Handy–Bessis bounds for a planar rotor in the potential 4 cos φ + 10 cos 2φ

A planar rotor has H = n² + V in units of its rotational constant, with V = 4 cos φ + 10 cos 2φ and n = −i d/dφ on functions of period 2π. V has local minima of −10.2 at φ ≈ ±1.67; a local maximum of 6.00 at φ = π; a local maximum of 14.0 at φ = 0. Bound the lowest level, E₀.

Bounds, including derived ones, are rounded outwards (lower ones down, upper ones up). Widths come from the printed numbers, and keep two significant digits.

The lowest state has no node, so cₜ = ∫ψ cos tφ dφ are the moments of a positive measure. For a test function h, (H − E)h = R with
  R = −h″ + (4 cos φ + 10 cos 2φ − E)h.
At E = E₀, ∫Rψ dφ = 0. Taking h = cos tφ gives
  5cₜ₊₂ + 2cₜ₊₁ + [t² − E]cₜ + 2cₜ₋₁ + 5cₜ₋₂ = 0
With c₀ = 1, in terms of E and c₁,
  c₂ = 0.1E − 0.4c₁
  c₃ = −0.4 − 0.04E − 1.04c₁ + 0.2Ec₁
  c₄ = −0.84 − 0.064E + 0.02E² + 0.336c₁ − 0.16Ec₁
  c₅ = (660 − 14E − 10E² + 561c₁ − 315Ec₁ + 25E²c₁)/625
  c₆ = (15160 − 239E − 440E² + 25E³ − 3864c₁ + 4380Ec₁ − 300E²c₁)/6250

Their Toeplitz matrix must be positive. Where that fails, some h has R > 0, which the integral above forbids at E₀. At E = −6.8,
  h = 4.2 − 3 cos 2φ + cos 3φ + cos 4φ
  h″ = 12 cos 2φ − 9 cos 3φ − 16 cos 4φ
  R = 13.56 + 15.8 cos φ + 16.6 cos 2φ + 11.8 cos 3φ + 9.8 cos 4φ + 7 cos 5φ + 5 cos 6φ
R is positive, with minimum 0.67 at φ ≈ ±1.71. As h > 0 too, the local energy E + R/h exceeds E, and E₀ > −6.8 (Barta).
At E = −6.05,
  h = 491.6 − 113 cos φ − 542 cos 2φ + 103.5 cos 3φ + 120 cos 4φ − 23 cos 5φ − 13 cos 6φ + 3 cos 7φ + cos 8φ
  h″ = 113 cos φ + 2168 cos 2φ − 931.5 cos 3φ − 1920 cos 4φ + 575 cos 5φ + 468 cos 6φ − 147 cos 7φ − 64 cos 8φ
  R = 38.18 + 38.25 cos φ + 49.9 cos 2φ + 33.675 cos 3φ + 32 cos 4φ + 32.35 cos 5φ + 18.35 cos 6φ + 26.15 cos 7φ + 11.05 cos 8φ + 17 cos 9φ + 5 cos 10φ
R is positive, with minimum 2.1 at φ ≈ ±1.72. Also h > 0, so E₀ > −6.05.
At E = −4.6,
  h = −2.4 + cos φ + 4 cos 2φ − cos 3φ − cos 4φ
  h″ = −cos φ − 16 cos 2φ + 9 cos 3φ + 16 cos 4φ
  R = 10.96 + 4 cos φ + 5.4 cos 2φ − 2.6 cos 3φ − 2.6 cos 4φ − 7 cos 5φ − 5 cos 6φ
R is positive, with minimum 0.55 at φ ≈ ±1.24. Here h changes sign at φ ≈ ±0.788 and ±2.78. Kept only where h < 0, so that hR < 0, the test function is a trial state of energy below E, so E₀ < −4.6.
At E = −6.02,
  h = −477 + 114 cos φ + 537 cos 2φ − 101 cos 3φ − 117 cos 4φ + 23 cos 5φ + 13 cos 6φ − 3 cos 7φ − cos 8φ
  h″ = −114 cos φ − 2148 cos 2φ + 909 cos 3φ + 1872 cos 4φ − 575 cos 5φ − 468 cos 6φ + 147 cos 7φ + 64 cos 8φ
  R = 41.46 + 31.28 cos φ + 51.74 cos 2φ + 7.98 cos 3φ + 17.66 cos 4φ − 14.54 cos 5φ − 3.74 cos 6φ − 26.06 cos 7φ − 11.02 cos 8φ − 17 cos 9φ − 5 cos 10φ
R is positive, with minimum 1.9 at φ ≈ ±0.868. Here h < 0, so the local energy E + R/h is below E, and E₀ < −6.02.
The table has the best bounds found as more moments are used, each with an exactly checked h. Diagonalization guides the search for E. The interval's width is relative to the first excitation energy, E₁ − E₀ ≈ 0.0202.

moments up to | largest parity block | E₀ | width | seconds
harmonic 2 | 2 | [−10.223, 14.040] | 1200 | 0.02
harmonic 4 | 3 | [−8.444, 1.241] | 480 | 0.02
harmonic 6 | 4 | [−6.563, −5.010] | 77 | 0.02
harmonic 8 | 5 | [−6.139, −5.940] | 9.9 | 0.03
harmonic 10 | 6 | [−6.045, −6.024] | 1.0 | 0.04
harmonic 12 | 7 | [−6.0358, −6.0345] | 0.064 | 0.04
harmonic 14 | 8 | [−6.035137, −6.035084] | 0.0026 | 0.05
harmonic 16 | 9 | [−6.0351119, −6.0351102] | 8.4×10⁻⁵ | 0.06
harmonic 20 | 11 | [−6.0351110244, −6.0351110237] | 3.5×10⁻⁸ | 0.09

Let E* be the lowest level for V = 4 cos φ + 5 cos 2φ. With test functions h,
  R = −h″ + (4 cos φ + 5 cos 2φ − E)h
  2.5cₜ₊₂ + 2cₜ₊₁ + [t² − E]cₜ + 2cₜ₋₁ + 2.5cₜ₋₂ = 0
  c₂ = 0.2E − 0.8c₁
  c₃ = −0.8 − 0.16E − 0.76c₁ + 0.4Ec₁
  c₄ = −0.36 − 0.192E + 0.08E² + 1.088c₁ − 0.64Ec₁
At E = −2.78,
  h = 282 − 142 cos φ − 190 cos 2φ + 60 cos 3φ + 20 cos 4φ − 7 cos 5φ − cos 6φ
  h″ = 142 cos φ + 760 cos 2φ − 540 cos 3φ − 320 cos 4φ + 175 cos 5φ + 36 cos 6φ
  R = 24.96 + 6.24 cos φ + 7.8 cos 2φ − 5.7 cos 3φ + 4.1 cos 4φ − 6.46 cos 5φ − 2.78 cos 6φ − 19.5 cos 7φ − 2.5 cos 8φ
R is positive, with minimum 2.9 at φ ≈ ±2.61. Also h > 0, so E* > −2.78.
At E = −2.68,
  h = −213 + 113 cos φ + 150 cos 2φ − 47 cos 3φ − 15 cos 4φ + 6 cos 5φ + cos 6φ
  h″ = −113 cos φ − 600 cos 2φ + 423 cos 3φ + 240 cos 4φ − 150 cos 5φ − 36 cos 6φ
  R = 30.16 + 28.84 cos φ + 31.5 cos 2φ + 18.54 cos 3φ + 15.3 cos 4φ + 20.58 cos 5φ + 13.18 cos 6φ + 17 cos 7φ + 2.5 cos 8φ
R is positive, with minimum 0.52 at φ ≈ ±1.46. Here h < 0, so the local energy E + R/h is below E, and E* < −2.68.
Moments up to harmonic 20 put E* in [−2.7280142442, −2.7280142440], and E* − E₀ in [3.3070967795, 3.3070967804].